Sharing out the kinetic energy in H₁₃¹²⁺ as a centred truncated tetrahedron

Nucleus 1 (charge 1) is at the origin; nuclei 2–13 (charge 1) are 2.5 from the origin along the permutations of (3,1,1) with an even number of signs changed. They are held fixed. An electron in ℝ³, at distances r₁, …, r₁₃ from them, has H = −½Δ − 1/r₁ − … − 1/r₁₃ in atomic units. How well do fragments of fewer than 13 nuclei bound its ground energy E from below?

Bounds are rounded outwards (lower ones down, upper ones up). Gaps, and the percentages of them closed, come from the printed bounds.

The point group Td makes the sites within {2–13} equivalent. The distances are
site | to 1 | to 2–13
1 | – | 2.5 (×12)
2 | 2.5 | 2.13 (×3), 3.69 (×4), 4.26 (×2), 4.77 (×2)

If H is an average of Hamiltonians with charges on fewer sites, E is at least the average of their ground energies, since H's ground state is a trial state for each of these fragments. If each fragment's weight is shared among its images under Td, it's enough to match the total charges 1 on {1} and 12 on {2–13}. Single atoms do best with charge 13 each and the weights 1/13 and 12/13, which gives E ≥ −84.5. For more sites, a search with linear programs picks weights, and charges in steps of 1. Beyond pairs it skips some sets of sites, favouring the most spread out. Pairs are certified in spheroidal coordinates, larger fragments by Birman–Schwinger.

With nearest-neighbour pairs:
−½Δ − 6/r₁ − 6/r₂ (sites 2.5 apart) ≥ −20.41, weight 1/6
−½Δ − 6/r₂ − 6/r₃ (sites 2.13 apart) ≥ −20.82, weight 1/3
−½Δ − 7/r₂ − 7/r₃ ≥ −27.79, weight 1/2
The charges add up: (1/6)(6) = 1 on {1}; (1/6)(6) + (1/3)(12) + (1/2)(14) = 12 on {2–13}. So E ≥ −(1/6)(20.41) − (1/3)(20.82) − (1/2)(27.79) ≥ −24.24.

With all pairs:
−½Δ − 7/r₁ − 7/r₂ (sites 2.5 apart) ≥ −27.31, weight 1/7
−½Δ − 6/r₂ − 6/r₁₂ (sites 4.77 apart) ≥ −19.26, weight 1/2
−½Δ − 7/r₂ − 7/r₁₂ ≥ −25.97, weight 5/14
The charges add up: (1/7)(7) = 1 on {1}; (1/7)(7) + (1/2)(12) + (5/14)(14) = 12 on {2–13}. So E ≥ −(1/7)(27.31) − (1/2)(19.26) − (5/14)(25.97) ≥ −22.81.

With triples:
−½Δ − 5/r₁ − 5/r₂ − 5/r₁₂ (sites 2.5, 2.5, 4.77 apart) ≥ −16.83, weight 1/5
−½Δ − 5/r₂ − 5/r₆ − 5/r₁₀ (sites 3.69, 3.69, 4.77 apart) ≥ −15.85, weight 2/15
−½Δ − 4/r₂ − 4/r₉ − 4/r₁₁ (sites 4.26, 4.26, 4.26 apart) ≥ −10.19, weight 2/3
The charges add up: (1/5)(5) = 1 on {1}; (1/5)(10) + (2/15)(15) + (2/3)(12) = 12 on {2–13}. So E ≥ −(1/5)(16.83) − (2/15)(15.85) − (2/3)(10.19) ≥ −12.28.

With quadruples:
−½Δ − 4/r₁ − 4/r₂ − 4/r₉ − 4/r₁₁ (sites 2.5, 2.5, 2.5, 4.26, 4.26, 4.26 apart) ≥ −12.98, weight 1/4
−½Δ − 3/r₂ − 3/r₆ − 3/r₁₀ − 3/r₁₂ (sites 3.69, 3.69, 4.77, 4.77, 3.69, 3.69 apart) ≥ −6.91, weight 3/4
The charges add up: (1/4)(4) = 1 on {1}; (1/4)(12) + (3/4)(12) = 12 on {2–13}. So E ≥ −(1/4)(12.98) − (3/4)(6.91) ≥ −8.43.

All 13 nuclei together, with 18 Sturmian shells each, give −5.2845 ≤ E ≤ −5.2819 in 5.6 s. Gaps are measured from −5.2819.
fragments | site sets tried | lower | gap/(−E) | previous gap closed | added time
atoms | 2 | −84.5 | 1500% | – | –
nearest-neighbour pairs | 2 | −24.24 | 359% | 76% | 0.5 s
all pairs | 5 | −22.81 | 332% | 8% | 0.2 s
triples | 7 | −12.28 | 132% | 60% | 10 s
quadruples | 7 | −8.43 | 60% | 55% | 19 s

By weight, the chosen pairs are 4.45 apart, against 3.40 over all 78 pairs. Searching again without one pair and its equivalents takes −22.81 to −25.76 for {1,2} and −22.95 for {2,12}. The pair bound lets each fragment choose its own state, with these uncertified moments:
state | ⟨−½Δ⟩ | ⟨1/r⟩ at 1 | ⟨1/r⟩ at 2–13
{1,2}, charges 7, 7 | 24.5 | 3.70 | 3.70
{2,12}, charges 6, 6 | 18.0 | – | 3.10
{2,12}, charges 7, 7 | 24.5 | – | 3.60
all 13 | 0.63 | 1.08 | 0.402
On average they pay 21.3 of kinetic energy for 44.1 of attraction, where the real state pays 0.63 for 5.9.

The nuclei repel by at least 25.07, so the −24.24 from nearest-neighbour pairs, unlike the atoms' bound, puts this geometry above −0.5, the energy of hydrogen and 12 distant bare nuclei.